Bounds on the spin states of a linear bridge between formally e_g¹ and e_g³ ions

The cluster has five orbitals and six electrons, with model parameters in eV:
- ion A: orbitals z² and x²−y² at ε = 1.4, with z² raised by 0.5; U = 5, J = 0.8
- ligand L: orbital z at ε = 0; no interaction
- ion B: orbitals z² and x²−y² at ε = −7.5, with z² raised by 0.5; U = 5, J = 0.8
Each atom has Σ εᵢnᵢ + U Σ nᵢ↑nᵢ↓, plus Kanamori's (U − 5J/2)nᵢnⱼ − 2J Sᵢ·Sⱼ + J(c†ᵢ↑c†ᵢ↓cⱼ↓cⱼ↑ + h.c.) for each pair of its orbitals. The hopping −t Σσ (c†ᵢσ cⱼσ + h.c.) has t = 0.8 for A(z²)–L(z) and B(z²)–L(z).

E(S) is this finite model's lowest energy with total spin S, measured from −9.6 eV, the rounded minimum without hopping. Which spin is lowest, and how much of the Hilbert space does a proof need?

Bounds are rounded outwards (lower ones down, upper ones up, after a tiny safety margin that can shift even round values). Differences and percentages come from the printed numbers.

Write n(s) for an atom with n electrons and spin s. The atomic multiplets used below are
- A: 1(1/2) at 1.4; 2(1) at 5.9; 2(0) at 7.5; 3(1/2) at 16.2
- L: 0 for any filling
- B: 1(1/2) at −7; 2(0) at −10.443 and −8.557; 3(1/2) at −11; 4(0) at −7

Sort the states of spin S into classes by the multiplet on each atom. If a state's parts have lengths xₖ, then ⟨H⟩ ≥ Σ fₖxₖ² − 2Σ τₖₗxₖxₗ, where fₖ is class k's atomic energy and τₖₗ, for l < k, is the norm of the hopping between two classes. So this comparison matrix's lowest eigenvalue bounds E(S) from below. H also conserves the parity of the electron count in each of {A(z²), L(z), B(z²)}, A(x²−y²) and B(x²−y²), so each parity sector can have its own matrix, and E(S) is at least the least of their bounds. Numerically a lowest state lies in (odd, odd, even) for S = 0 and 1. There the matrix has 11 classes for S = 0 and 11 classes for S = 1.

class | A L B | f | τ to earlier rows, S = 0 | τ to earlier rows, S = 1 | x² at the bound, S = 1 | true weight
1 | 1(1/2) 2(0) 3(1/2) | 0 | – | – | 0.911 | 0.918
2 | 1(1/2) 1(1/2) 4(0) | 4 | 0.800 to 1 | 0.800 to 1 | 0.033 | 0.032
3 | 2(1) 1(1/2) 3(1/2) | 4.5 | 0.980 to 1 | 0.980 to 1 | 0.045 | 0.041
4 | 2(1) 2(0) 2(0) | 5.057 | no such state | 0.990 to 3 | 0.001 | 0.0005
5 | 2(0) 1(1/2) 3(1/2) | 6.1 | 0.566 to 1 | 0.566 to 1 | 0.007 | 0.007
6 | 2(0) 2(0) 2(0) | 6.657 | 0.990 to 5 | no such state | – | –
7 | 2(1) 2(0) 2(0) | 6.943 | no such state | 0.548 to 3 | 0.0003 | 0.00009
8 | 2(1) 0(0) 4(0) | 8.5 | no such state | 0.800 to 2, 1.13 to 3 | 0.002 | 0.001
9 | 2(0) 2(0) 2(0) | 8.543 | 0.548 to 5 | no such state | – | –
10 | 2(0) 0(0) 4(0) | 10.1 | 0.800 to 2, 1.13 to 5 | no such state | – | –
11 | 3(1/2) 0(0) 3(1/2) | 14.8 | 0.980 to 3, 0.566 to 5 | 0.980 to 3, 0.566 to 5 | 0.0003 | 0.0003
12 | 3(1/2) 1(1/2) 2(0) | 15.357 | 0.800 to 6, 0.700 to 11 | 0.800 to 4, 0.700 to 11 | <10⁻⁵ | <10⁻⁵
13 | 3(1/2) 1(1/2) 2(0) | 17.243 | 0.800 to 9, 0.388 to 11 | 0.800 to 7, 0.388 to 11 | <10⁻⁵ | <10⁻⁵
14 | 3(1/2) 2(0) 1(1/2) | 18.8 | 0.388 to 12, 0.700 to 13 | 0.388 to 12, 0.700 to 13 | <10⁻⁵ | <10⁻⁵

With their entries unrounded, the matrices' lowest eigenvalues are at least −0.4020 and −0.4200. Next, keep all states below a cut in f. Alone they give an upper bound. Keeping their coupling to the rest, whose own block is replaced by floors from its comparison matrix, gives a lower bound. For S = 1 the cuts keep 3, 4, 16, 24 and 36 of 45 states. The last row is a verified diagonalization, and the others took 0.2 s in all.

method | E(0) | E(1)
classes by charge alone | ≥ −0.4653 | ≥ −0.4477
classes by multiplet | ≥ −0.4020 | ≥ −0.4200
classes by multiplet and parity | ≥ −0.4020 | ≥ −0.4200
cut at 1 eV | [−0.402, 0.001] | [−0.420, 0.001]
cut at 3 eV | [−0.402, 0.001] | [−0.420, 0.001]
cut at 6 eV | [−0.4020, −0.3454] | [−0.4129, −0.3477]
cut at 10 eV | [−0.4020, −0.3925] | [−0.4075, −0.4028]
cut at 16 eV | [−0.4020, −0.4019] | [−0.4069, −0.4067]
all states | [−0.40196, −0.40195] | [−0.40681, −0.40680]

For S = 1 the multiplet bound in the sector shown misses the last row's upper end by 0.0132 eV, or 3.2% of |E(1)|, which measures the gain from hopping. Making the true state's couplings between classes all negative changes nothing, so the slack comes from its parts not attaining the norms and floors. The ground state is a triplet, as the same diagonalization puts the spins not shown at or above 3.187 eV, and the singlet is 4.84 to 4.86 meV higher. Given its upper bound, the rows down to classes by multiplet already exclude the other spin shown.

With every hopping scaled, the bound by multiplet and parity and a numerical eigenvector give these brackets.

factor | E(0) | E(1) | width/|E(1)|
0.25 | [−0.02651, −0.02650] | [−0.02660, −0.02652] | 0.30%
0.5 | [−0.10480, −0.10479] | [−0.10611, −0.10514] | 0.92%
1.5 | [−0.85389, −0.85388] | [−0.927, −0.873] | 6.2%
2 | [−1.42424, −1.42422] | [−1.600, −1.473] | 8.6%